Contact forces on a line: energy bounds for AAAAABB with masses 1 : 1

Particles on a continuous line, at zero total momentum, have H = Σpᵢ²/2mᵢ − Σgᵢⱼ δ(xᵢ − xⱼ), with ħ = 1, masses m_A = 1 and m_B = 1, and couplings g_AA = 2, g_AB = 3 and g_BB = 0. Like particles are bosons. Bound the bottom E of the spectrum of AAAAABB, and test its stability.

Bounds given as decimals are rounded outwards (lower ones down, upper ones up), and decimal values of ε down. Percentages come from the printed numbers.

Pairs. If the kinetic energy is shared out as Σaᵢⱼpᵢⱼ², with pᵢⱼ conjugate to xᵢ − xⱼ, each attractive pair contributes at least −g²/4a. With μ the reduced mass, the naive a = 1/(12μ) drops the pairs' overall motion, and Hall and Post's a = (mᵢ + mⱼ)/(2μΣm) does not. Their optimized version also mixes spectators' momenta into each pᵢⱼ (particles are numbered alphabetically). Percentages are gaps to the best upper bound, relative to its size.
The attractive pairs AA and AB get a = (1/6, 1/6) and E ≥ 10 × (−6) + 10 × (−27/2) = −195 (143%), or a = (2/7, 2/7) and E ≥ 10 × (−7/2) + 10 × (−63/8) = −455/4 (42%). With p₁₂ = (p₁ − p₂)/2 and p₁₆ = (p₁ − p₆)/2 − (1/35)(p₂ + p₃ + p₄ + p₅) + (1/35)p₇, the shares can be a = (0.24015, 0.35758), rounded down, and E ≥ −104.57 (30%).

Orderings. Cut space into the orderings of the particles, and split each contact's g into shares y and y′ for the two orderings that meet there. In one ordering, give the particles numbers u that step up by y from left to right. Completing the squares |∂ᵢΨ + 2mᵢuᵢΨ|², with Σmu shifted to 0, absorbs those shares and leaves the energy ε = −2[Σmu² − (Σmu)²/Σm], so E ≥ min ε. One choice is y = g/2. Another is Barta's, 2mᵢuᵢ = −∂ᵢ ln ψ for ψ = exp(−Σκᵢⱼ|xᵢ − xⱼ|) with κ = μg, and then ε is ψ's local energy. Mirror images are counted together.
Here κ = 1 (AA), 3/2 (AB) and 0 (BB).
ordering | ε for y = g/2 | 2mu from ψ | its ε
AAAAABB | −55 | −7, −5, −3, −1, 1, 15/2, 15/2 | −395/4
AAAABAB | −619/7 | −7, −5, −3, −1, 9/2, 4, 15/2 | −353/4
AAAABBA | −55 | −7, −5, −3, −1, 9/2, 9/2, 7 | −347/4
AAABAAB | −633/7 | −7, −5, −3, 3/2, 2, 4, 15/2 | −323/4
AAABABA | −727/7 | −7, −5, −3, 3/2, 2, 9/2, 7 | −317/4
AAABBAA | −55 | −7, −5, −3, 3/2, 3/2, 5, 7 | −323/4
AABAAAB | −615/7 | −7, −5, −3/2, 0, 2, 4, 15/2 | −305/4
AABAABA | −705/7 | −7, −5, −3/2, 0, 2, 9/2, 7 | −299/4
AABABAA | −109 | −7, −5, −3/2, 0, 3/2, 5, 7 | −305/4
ABAAAAB | −565/7 | −7, −9/2, −2, 0, 2, 4, 15/2 | −299/4
ABAAABA | −93 | −7, −9/2, −2, 0, 2, 9/2, 7 | −293/4
BAAAAAB | −69 | −15/2, −4, −2, 0, 2, 4, 15/2 | −305/4
Halving is limited by AABABAA, where u = (0, 1, 5/2, 4, 11/2, 7, 8) and E ≥ −2[333/2 − 28²/7] = −109 (36%). Barta's choice is limited by AAAAABB, and gives E ≥ −395/4 (23%).

Best shares. Maximizing min ε, with y + y′ ≥ g at each contact, is a convex problem, whose solution is rounded here. The last column compares its multipliers with the orderings' probabilities in the best one-term trial state, each rounded so that they add up to 1.
ordering | y | ε | probability
AAAAABB | 1, 1, 1, 1, 2.598, 0 | −80.41 | 0.079 / 0.071
AAAABAB | 1, 1, 1, 2.172, 0.402, 1.419 | −80.44 | 0.090 / 0.083
AAAABBA | 1, 1, 1, 2.396, 0, 1.581 | −80.41 | 0.090 / 0.087
AAABAAB | 1, 1, 1.795, 0.828, 1, 1.567 | −80.43 | 0.097 / 0.095
AAABABA | 1, 1, 1.969, 0.604, 1.131, 1.433 | −80.41 | 0.099 / 0.100
AAABBAA | 1, 1, 2.143, 0, 1.869, 1 | −80.44 | 0.095 / 0.100
AABAAAB | 1, 1.444, 1.205, 1, 1, 1.676 | −80.40 | 0.100 / 0.101
AABAABA | 1, 1.584, 1.031, 1, 1.286, 1.324 | −80.42 | 0.103 / 0.107
AABABAA | 1, 1.714, 0.857, 0.857, 1.714, 1 | −80.39 | 0.050 / 0.054
ABAAAAB | 1.114, 1.556, 1, 1, 1, 1.773 | −80.42 | 0.099 / 0.101
ABAAABA | 1.227, 1.416, 1, 1, 1.416, 1.227 | −80.44 | 0.052 / 0.053
BAAAAAB | 1.886, 1, 1, 1, 1, 1.886 | −80.41 | 0.046 / 0.048
So E ≥ −80.44, and with six decimals in y, E ≥ −80.42 (0.14%, 0.1 s).

Upper bounds. The state exp(−Σ c × gap between neighbours) is continuous if each rate c depends only on the two groups that the gap separates, and an ordering then has weight Π1/c, as does its mirror image.
Barta's ψ has c = 7 (A|AAAABB), 15/2 (B|AAAAAB), 12 (AA|AAABB), 23/2 (AB|AAAAB), 15 (BB|AAAAA), 15 (AAA|AABB), 27/2 (AAB|AAAB) and 16 (ABB|AAAA), and the weighted mean of its ε gives E ≤ −80.09. Rates (7.1, 7.5, 12, 12, 14, 15, 14, 16) give −80.16, and a sum of six such terms gives −80.31 (10 s).

Result. The same method bounds the fragments, whose energies are the break-up thresholds. For the whole cluster, −80.42 ≤ E ≤ −80.31. The thresholds obey E(AAAABB) ≥ −51.31, E(AAAAAB) ≥ −48.28, E(AAAAB) + E(AB) ≥ −31.48 and E(AAABB) + E(AA) ≥ −30.65, and the rest are no lower than the last, so AAAAABB is stable by at least 29.